Building a superpotential for the Hellmann pseudopotential in four dimensions, one function at a time

In the continuum in four dimensions, H = −½∇² + V(r) in atomic units, with V(r) = −1/r + 5e^(−0.1r)/r. Bound the lowest level E with ℓ = 0 and with ℓ = 2 by factorizing H. Errors are relative to the binding energy.

Bounds are rounded outwards (lower ones down, upper ones up). Errors come from the printed numbers, unless stated otherwise.

For ℓ = 0 and any φ(r), let A = d/dr − 3/(2r) + φ. On reduced radial functions H = ½A†A + L, where L = V + ½(φ′ + 3φ/r − φ²), so E ≥ inf L (Barta), as A†A ≥ 0. If the solution of Au = 0 has a finite norm and energy, it gives the upper bound ⟨L⟩. Maximizing inf L is a convex problem. Of 26 candidate terms, each step adds the one that does best and can be rounded and proved in interval arithmetic, with near ties going to the shorter formula. A few of the others, picked by rank, are compared with it, using unrounded and uncertified optima. The tables give each step's bounds, L at a few radii, and the time to round and prove the lower bound. Errors are measured from the middle of the node count's interval.

1. Alone, r/√(10000 + r²) leaves an error of 13%. Using r/(10000 + r²) instead would make it about the same, and using r e^(−0.0001r²) instead would make it about the same. With φ = 0.2r/√(10000 + r²), L = −1/r + 5e^(−0.1r)/r + 0.4/√(10000 + r²) − 0.02r²/(10000 + r²) − 0.1r²/(10000 + r²)^(3/2) ≥ −0.0231, tightest at r ≈ 32. Here u = r^(3/2) exp(−0.2√(10000 + r²)).
2. Adding r e^(−0.0025r²) removes 75% of the error. That gain would be 92% as large with e^(−0.1r), 19% with 1/(10 + r) and 4.0% with 1/√r. With φ = 0.202r/√(10000 + r²) − 0.012r e^(−0.0025r²), L = −1/r − 0.024e^(−0.0025r²) + 0.00003r²e^(−0.0025r²) − 0.000072r²e^(−0.005r²) + 5e^(−0.1r)/r + 0.404/√(10000 + r²) + 0.002424r²e^(−0.0025r²)/√(10000 + r²) − 0.020402r²/(10000 + r²) − 0.101r²/(10000 + r²)^(3/2) ≥ −0.02114, tightest at r ≈ 29. Here u = r^(3/2) exp(−0.202√(10000 + r²) − 2.4e^(−0.0025r²)).
3. Adding r/(10000 + r²) removes 46% of the error. That gain would be about as large with r e^(−0.0001r²), 90% with e^(−0.01r) and 88% with 1/√r. With φ = 0.19r/√(10000 + r²) − 0.014r e^(−0.0025r²) + 3.3r/(10000 + r²), φ′ = 1900/(10000 + r²)^(3/2) + 0.00007(r² − 200)e^(−0.0025r²) − 3.3(100 + r)(r − 100)/(10000 + r²)² and L ≥ −0.02084, tightest at r ≈ 26 and 39.
4. Adding e^(−0.1r) removes 63% of the error. That gain would be 58% as large with r e^(−0.01r²). With φ = 0.17r/√(10000 + r²) − 0.003r e^(−0.0025r²) + 7.8r/(10000 + r²) − 0.93e^(−0.1r), φ′ = 1700/(10000 + r²)^(3/2) + 0.000015(r² − 200)e^(−0.0025r²) − 7.8(100 + r)(r − 100)/(10000 + r²)² + 0.093e^(−0.1r) and L ≥ −0.02062, tightest at r ≈ 20 and 37.
5. Adding 1/(10 + r) removes 96% of the error. That gain would be 99.9% as large with e^(−0.05r). With φ = −0.1r/√(10000 + r²) − 0.0001r e^(−0.0025r²) + 46.1r/(10000 + r²) − 0.8235e^(−0.1r) − 1.693/(10 + r), φ′ = −1000/(10000 + r²)^(3/2) + 0.0000005(r² − 200)e^(−0.0025r²) − 46.1(100 + r)(r − 100)/(10000 + r²)² + 0.08235e^(−0.1r) + 1.693/(10 + r)² and L ≥ −0.0204946, tightest at r ≈ 35 and 50.

A validated node count gives −0.02048930 < E < −0.02048929.
step | lower | error | upper | error | L(20) | L(28) | L(36) | L(45) | L(60) | time
1 | −0.0231 | 13% | −0.0126 | 39% | −0.0131 | −0.0225 | −0.0226 | −0.0209 | −0.0186 | 20 ms
2 | −0.02114 | 3.2% | −0.02020 | 1.4% | −0.01784 | −0.02113 | −0.02103 | −0.02038 | −0.01861 | 40 ms
3 | −0.02084 | 1.7% | −0.02032 | 0.83% | −0.01877 | −0.02076 | −0.02080 | −0.02062 | −0.01928 | 60 ms
4 | −0.02062 | 0.64% | −0.0204858 | 0.017% | −0.02060 | −0.02047 | −0.02061 | −0.02045 | −0.01983 | 80 ms
5 | −0.0204946 | 0.026% | u ∉ L² | – | −0.0204862 | −0.0204899 | −0.0204943 | −0.0204930 | −0.0204611 | 0.2 s

Refitting without one term multiplies the final unrounded error by 2.3 (r/√(10000 + r²)), 1.0 (r e^(−0.0025r²)), 43 (r/(10000 + r²)), 45 (e^(−0.1r)) and 24 (1/(10 + r)). At step 5 the dual optimum (uncertified), the lowest-energy distribution that these terms can't rule out, puts probabilities 0.124, 0.652 and 0.224 at r ≈ 21.9, 34.2 and 50.6. Its ⟨r⟩ ≈ 36.3 and ⟨V⟩ ≈ −0.0227 compare with the true 36.4 and −0.0227.

For ℓ = 2, L = V + ½(φ′ + 7φ/r − φ²).

1. Alone, r/(10000 + r²) leaves an error of 5.3%. Using r e^(−0.0001r²) instead would make it about the same, and using r/√(2500 + r²) instead would make it 1.2 times as large. With φ = 32r/(10000 + r²), L = −1/r + 5e^(−0.1r)/r + 128/(10000 + r²) − 544r²/(10000 + r²)² ≥ −0.01819, tightest at r ≈ 37. Here u = r^(7/2) (10000 + r²)⁻¹⁶.
2. Adding e^(−0.1r) removes 89% of the error. That gain would be 95% as large with r e^(−0.0025r²). With φ = 31.59r/(10000 + r²) − 0.7e^(−0.1r), L = −1/r + 2.55e^(−0.1r)/r + 0.035e^(−0.1r) − 0.245e^(−0.2r) + 126.36/(10000 + r²) + 22.113r e^(−0.1r)/(10000 + r²) − 530.55405r²/(10000 + r²)² ≥ −0.017374, tightest at r ≈ 32 and 76. Here u = r^(7/2) (10000 + r²)^(−15.795) exp(−7e^(−0.1r)).
3. Adding r e^(−0.0001r²) removes 86% of the error. That gain would be 99% as large with r/√(10000 + r²). With φ = 12r/(10000 + r²) − 0.744e^(−0.1r) + 0.002025r e^(−0.0001r²), φ′ = −12(100 + r)(r − 100)/(10000 + r²)² + 0.0744e^(−0.1r) + 0.000000405(5000 − r²)e^(−0.0001r²) and L ≥ −0.017291, tightest at r ≈ 34 and 53.

A validated node count gives −0.017277721 < E < −0.017277720.
step | lower | error | upper | error | L(20) | L(31) | L(40) | L(51) | L(70) | time
1 | −0.01819 | 5.3% | −0.01646 | 4.7% | −0.00587 | −0.01767 | −0.01814 | −0.01776 | −0.01764 | 10 ms
2 | −0.017374 | 0.56% | −0.01727724 | 0.0028% | −0.016552 | −0.017371 | −0.017292 | −0.017216 | −0.017355 | 30 ms
3 | −0.017291 | 0.077% | −0.01727742 | 0.0017% | −0.017226 | −0.017286 | −0.017283 | −0.017288 | −0.017068 | 50 ms

At step 3 the dual optimum (uncertified), the lowest-energy distribution that these terms can't rule out, puts probabilities 0.010, 0.605 and 0.385 at r ≈ 16.0, 33.5 and 52.9. Its ⟨r⟩ ≈ 40.8 and ⟨V⟩ ≈ −0.0220 compare with the true 40.7 and −0.0220.

These factorizations alone put the excitation energy between 0.003194 and 0.003218.